Band bottom of a hexagonal array of dots and antidots with space group P6̄m2

A particle in the infinite continuum has H = −∇²/(4π²) + V. The cell is spanned by two unit vectors 120° apart and a perpendicular one of length 0.8. With centres in fractional coordinates, V = −0.5 in a ball of radius 0.1 centred at (0, 0, 0); V = 0.5 in a ball of radius 0.2 centred at (1/3, 2/3, 0); and V = 0 elsewhere. Bound its least energy E₀.

Bounds are rounded outwards (lower ones down, upper ones up), and each term in a sum's upper bound is rounded up. Percentage widths come from the printed numbers.

The balls fill f = (4π/3)×0.1³/(0.8×√3/2) ≈ 0.006046 and (4π/3)×0.2³/(0.8×√3/2) ≈ 0.04836798 of the cell. So ⟨V⟩ ≈ 0.02116099, its variance is σ² ≈ 0.0131557, and −0.5 ≤ E₀ ≤ 0.02117. Wave vectors are listed in the reciprocal basis, so exp(2πi G·r) is periodic for integers G = (h, j, l), and |G|² = (4/3)[h² + hj + j² + 1.171875l²]. The ground state is periodic, and every wave but the constant has kinetic energy t = |G|² ≥ 4/3. Temple's bound is ⟨V⟩ − σ²/(4/3 − 0.5 − ⟨V⟩) ≥ 0.0049. Capping all those t at 4/3 lowers H to 4/3 + V minus 4/3 times the projector on the constant. So E is a lower bound if 4/3 + V − E is positive, with harmonic mean at least 4/3. At E = 0.01279 that mean is 1/(0.006046/(4/3 − 0.51279) + 0.04836798/(4/3 + 0.48721) + 0.94558602/(4/3 − 0.01279)) ≈ 1.333343.

The Fourier coefficients are V(G) = Σ V f F S, where F = 3(sin x − x cos x)/x³ at x = 2π|G| × radius, and S is the mean of exp(−2πi G·r) over the centres. Let w sum |V(G)|² over a set of equivalent G, so that by Parseval the w total σ². Off the constant, H ≥ t − 0.5, so by the Schur complement any E below 5/6 with Σ w/(t − 0.5 − E) ≤ ⟨V⟩ − E is a lower bound. Try E = 0.01496, with F and w calculated from unrounded values:

G | count | t | x | F | S | w | w/(t − 0.51496) ≤
(1, 0, 0) | 6 | 4/3 | 0.73, 1.45 | 0.948, 0.805 | 1, −0.5 − 0.866i | 0.002656 | 0.003246
(0, 0, 1) | 2 | 1.5625 | 0.79, 1.57 | 0.940, 0.774 | 1, 1 | 0.000504 | 0.000482
(1, 0, 1) | 12 | 139/48 | 1.07, 2.14 | 0.890, 0.611 | 1, −0.5 − 0.866i | 0.0031878 | 0.001339
(1, 1, 0) | 6 | 4 | 1.26, 2.51 | 0.851, 0.495 | 1, 1 | 0.000531 | 0.000153
(2, 0, 0) | 6 | 16/3 | 1.45, 2.90 | 0.805, 0.375 | 1, −0.5 + 0.866i | 0.0006618 | 0.000138
(1, 1, 1) | 12 | 5.5625 | 1.48, 2.96 | 0.797, 0.357 | 1, 1 | 0.000463 | 0.000092
(0, 0, 2) | 2 | 6.25 | 1.57, 3.14 | 0.774, 0.304 | 1, 1 | 5.02×10⁻⁵ | 0.000009
(2, 0, 1) | 12 | 331/48 | 1.65, 3.30 | 0.753, 0.259 | 1, −0.5 + 0.866i | 0.0007036 | 0.000111

The remaining 0.004398, or 33% of σ², has t ≥ 91/12 and adds at most 0.000623. The total, 0.006193, is under ⟨V⟩ − E ≥ 0.006200, so E₀ ≥ 0.01496, which beats 0.01279.

Now keep all waves below t = Λ, and write [g] for a function's matrix in them. Schur's bound subtracts ([V²] − [V]²)/(Λ − 0.5 − E) from [V]. Capping the kinetic energy at Λ replaces [V] by [1/(Λ + V − E)]⁻¹ − Λ + E, since a positive g is at least [1/g]⁻¹. Either way, E is a lower bound if t plus that matrix has no eigenvalue below E.

waves | Λ | Ritz (upper) | Schur | capped | width/(⟨V⟩ − E₀) | time
1 | 4/3 | 0.0212 | 0.0052 | 0.0127 | 238% | 3 ms
21 | 4 | 0.0181 | 0.0164 | 0.0166 | 42% | 6 ms
47 | 6.90 | 0.01785 | 0.01714 | 0.01719 | 18% | 11 ms
149 | 14.1 | 0.01766 | 0.01743 | 0.01744 | 6.2% | 67 ms
393 | 26.9 | 0.017604 | 0.017529 | 0.017531 | 2.0% | 0.6 s
977 | 148/3 | 0.017590 | 0.017558 | 0.017558 | 0.90% | 8.7 s

So 0.017558 ≤ E₀ ≤ 0.017590. The table's percentages take ⟨V⟩ − E₀ as 0.00357099. From 149 waves on, the width falls about as Λ^−1.5. The Ritz state has kinetic energy 0.0031, and 0.71% and 3.6% of its weight in the two sets of balls, which fill 0.60% and 4.8%.

Second-order perturbation theory has Σw/t ≈ 0.001992 + 0.000323 + 0.001101 + 0.000133 + 0.000124 + 0.000083 + 0.000008 + 0.000102, plus at most 0.000580. Its energy, in [0.01671, 0.01730], is provably too low.

At other strengths:

V scaled by | ⟨V⟩ | capped, one wave | E₀ from 393 waves
−1 | −0.02116 | −0.03498 | [−0.025949, −0.025850]
0.25 | 0.00529 | 0.00470 | [0.005040, 0.005046]
1 | 0.02116 | 0.01279 | [0.017531, 0.017604]
4 | 0.08464 | −0.68903 | [0.04116, 0.04217]